Ground state of 14 particles with the Yukawa repulsion exp(−2r)/r in a 2D quartic trap

14 identical classical particles move in 2 dimensions, each with the energy U = ρ⁴/4 at distance ρ from the centre. Each of the 91 pairs adds v = exp(−2r)/r, with r the straight-line distance. Enclose the lowest energy E₀ over all configurations.

Bounds, including the cost of any other n, are rounded outwards (lower ones down, upper ones up). Gaps come from the printed bounds.

The tangent in r² at r = 1.45 gives v ≥ 0.11194 − 0.035195r² (rounded outwards). As Σ_pairs r² ≤ 14 Σρ², each particle is left with U − 0.49273ρ² ≥ −0.24279, and E₀ ≥ 6.78. A regular 14-gon at ρ = 1.19 has the distances 0.53, 1.033, 1.484, 1.861, 2.144, 2.32, 2.38. Unrounded, they give v = 0.655, 0.123, 0.0346, 0.0130, 0.00640, 0.00416, 0.00360, with U = 0.5013, so E₀ ≤ 18.75.

The best of 600 numerical descents (2 mirror lines), with its particles grouped by ρ, and with distances and energies from the unrounded positions:
particles | ρ | azimuths φ (°) | nearest r | ΣU | Σv within
4 | 0.54 to 0.55 | 36 126 216 306 | 0.75 to 0.77 | 0.0866 | 1.3347
10 | 1.21 to 1.29 | 0 36 72 108 145 180 216 252 288 325 | 0.75 | 6.0508 | 3.2743
Pairs between rows add 4.0609. The total, verified and rounded up, gives E₀ ≤ 14.8073.

Let K(x, x′) = Σ_m K_m(ρ, ρ′) cos m(φ − φ′). If each K_m is a positive semidefinite form in a few functions of ρ, then Σ_ij K, with i = j included, is a sum of squares. Subtracting it and sharing the one-body terms among the pairs gives E₀ ≥ 91 min [v − 2K(x, x′) + W(x) + W(x′)] with W = [U − K(x, x)]/13. With functions adapted to the trial configuration above, a semidefinite program picks K at sampled positions, and the minimum is then bounded rigorously on small cells, and far out by the growth of U. Its dual, the relaxed optimum, is a pair distribution that no configuration need have. The table gives its (uncertified) particle count and mean ρ in zones cut midway between the rows above. Gaps are relative to 14a|v′(a)| = 10.4, with a = 0.750 the median nearest distance.
functions for m = 0, 1, … | relaxed optimum | lower bound | gap | seconds
3 1 1 1 | 9.79 at 0.76, 4.21 at 1.33 | 10.54 | 41% | 6.6
4 2 2 1 1 1 | 2.26 at 0.45, 11.74 at 1.13 | 13.21 | 15% | 7.6
5 3 3 2 2 2 1 1 1 | 3.55 at 0.51, 10.45 at 1.23 | 14.531 | 2.7% | 7.4
7 5 5 4 4 3 3 2 2 1 1 1 | 3.98 at 0.54, 10.02 at 1.25 | 14.7989 | 0.081% | 16
9 7 6 6 6 5 5 4 4 3 3 3 2 2 2 1 1 | 4 at 0.54, 10 at 1.25 | 14.8017 | 0.054% | 15

A harmonic costs nothing on a thin ring where its own sum vanishes. On the trial's largest row, the unrounded angles give Σ_ij cos m(φ − φ′) = 0, 0.0001, 0, 0.03, 0, 0.07, 0, 0.001, 0, 99.62, 0, 0.01, 0, 0.37 for m = 1 to 14. Most of the best kernel's gap of 0.0056 is lost in passing from sampled positions to whole cells.

The number n of particles with ρ < 0.875 is 4 in the trial and 4 in the best kernel's relaxed optimum. Once n is fixed, pairs with two, one or no particles there can have separate minima. For n = 4 a new kernel gives 6 × 0.164889 + 40 × 0.162776 + 45 × 0.162274 ≥ 14.8027. One more kernel is made for n = 0 to 3 together and one for n = 5 to 14 together (65 s in all), and each n takes the best bound from any kernel, the earlier ones included:
n | E, at least
0 to 1 | 15.1865
2 | 15.0735
3 | 14.9253
4 | 14.8027
5 | 14.9117
6 | 15.0494
7 to 14 | 15.1828
Every ground state thus has n = 4, and any other n costs at least 0.1 more. In all, 14.8027 ≤ E₀ ≤ 14.8073, a gap of 0.044% against the tangent's 77%.